The Neumann gap of a hexomino

· A · ·
B C D E
· F · ·

With ∂ψ/∂n = 0 on the boundary of these 6 unit squares, the continuum −∇² has λ₁ = 0. Bound λ₂. Refine the bounds with high-order elements.

Bounds are rounded outwards (lower ones down, upper ones up). Widths come from the printed bounds.

Let m be the mean of ψ on a square. Over adjacent pairs, Σ(m − m′)² ≤ ∫|∇ψ|², and the variance within the squares is at most ∫|∇ψ|²/π². Adding the variances between and within them gives 1/λ₂ ≤ 1/a + 1/π², where a is the gap of the squares' graph Laplacian.

The graph is a tree. Join every pair of squares by its path. By Cauchy–Schwarz, 6/a is at most the largest total length of the paths through one link.

link | smaller side | sizes | each side's summed distances to it | total length
CD | DE | 2, 4 | 1, 3 | 2×4 + 4×1 + 2×3 = 18
DE | E | 1, 5 | 0, 7 | 5 + 7 = 12
AC | A | 1, 5 | 0, 5 | 5 + 5 = 10
BC | B | 1, 5 | 0, 5 | 5 + 5 = 10
CF | F | 1, 5 | 0, 5 | 5 + 5 = 10

So a ≥ 1/3 and λ₂ ≥ 0.322. The Laplacian has the diagonal (1, 1, 4, 2, 1, 1). With 0.485 taken off it, the pivots are 0.515, 0.515, −0.368, 4.23, 0.279, 0.0086. Only C's is negative, so a > 0.485 and λ₂ ≥ 0.462. From above, try a bilinear ψ with these corner values:

  ·  −5  −6   ·   ·
−10  −7  −1  13  19
−10  −7  −1  13  19
  ·  −5  −6   ·   ·

Summed from A to F, ∫|∇ψ|² = (100 + 54 + 216 + 1176 + 216 + 100)/6 = 931/3, ∫ψ² = (850 + 2628 + 684 + 1884 + 9324 + 850)/36 = 4055/9 and ∫ψ = 0. Without its mean, ψ gives λ₂ ≤ 0.689. On triangles of diameter h, Crouzeix–Raviart elements with Liu's correction, and conforming linear ones, give these lower and upper bounds:

h | edges | lower | upper | width/upper | time
1 | 43 | 0.524 | 0.690 | 24% | 8 ms
1/2 | 158 | 0.570 | 0.633 | 10% | 20 ms
1/4 | 604 | 0.588 | 0.613 | 4.1% | 30 ms
1/8 | 2360 | 0.5960 | 0.6051 | 1.5% | 0.1 s (also bounding λ₃ to λ₆)

The finest mesh also proves λ₃ ≥ ρ = 1.29. For a normalized trial state u of energy Λ < ρ and a field σ with div σ = −Λu and σ·n = 0 on the walls, let η² = ∫|σ − ∇u|². Lehmann–Goerisch gives 1/λ₂ ≤ 1/Λ + ρη²/(Λ²(ρ − Λ)).

degree | triangles | η² | lower | upper Λ | width/upper | time
2 | 24 | 0.017 | 0.581 | 0.6123 | 5.1% | 10 ms
3 | 120, graded | 0.000214 | 0.60023 | 0.60064 | 0.068% | 30 ms
4 | 216, graded | 6.7×10⁻⁶ | 0.600465 | 0.600478 | 0.0022% | 60 ms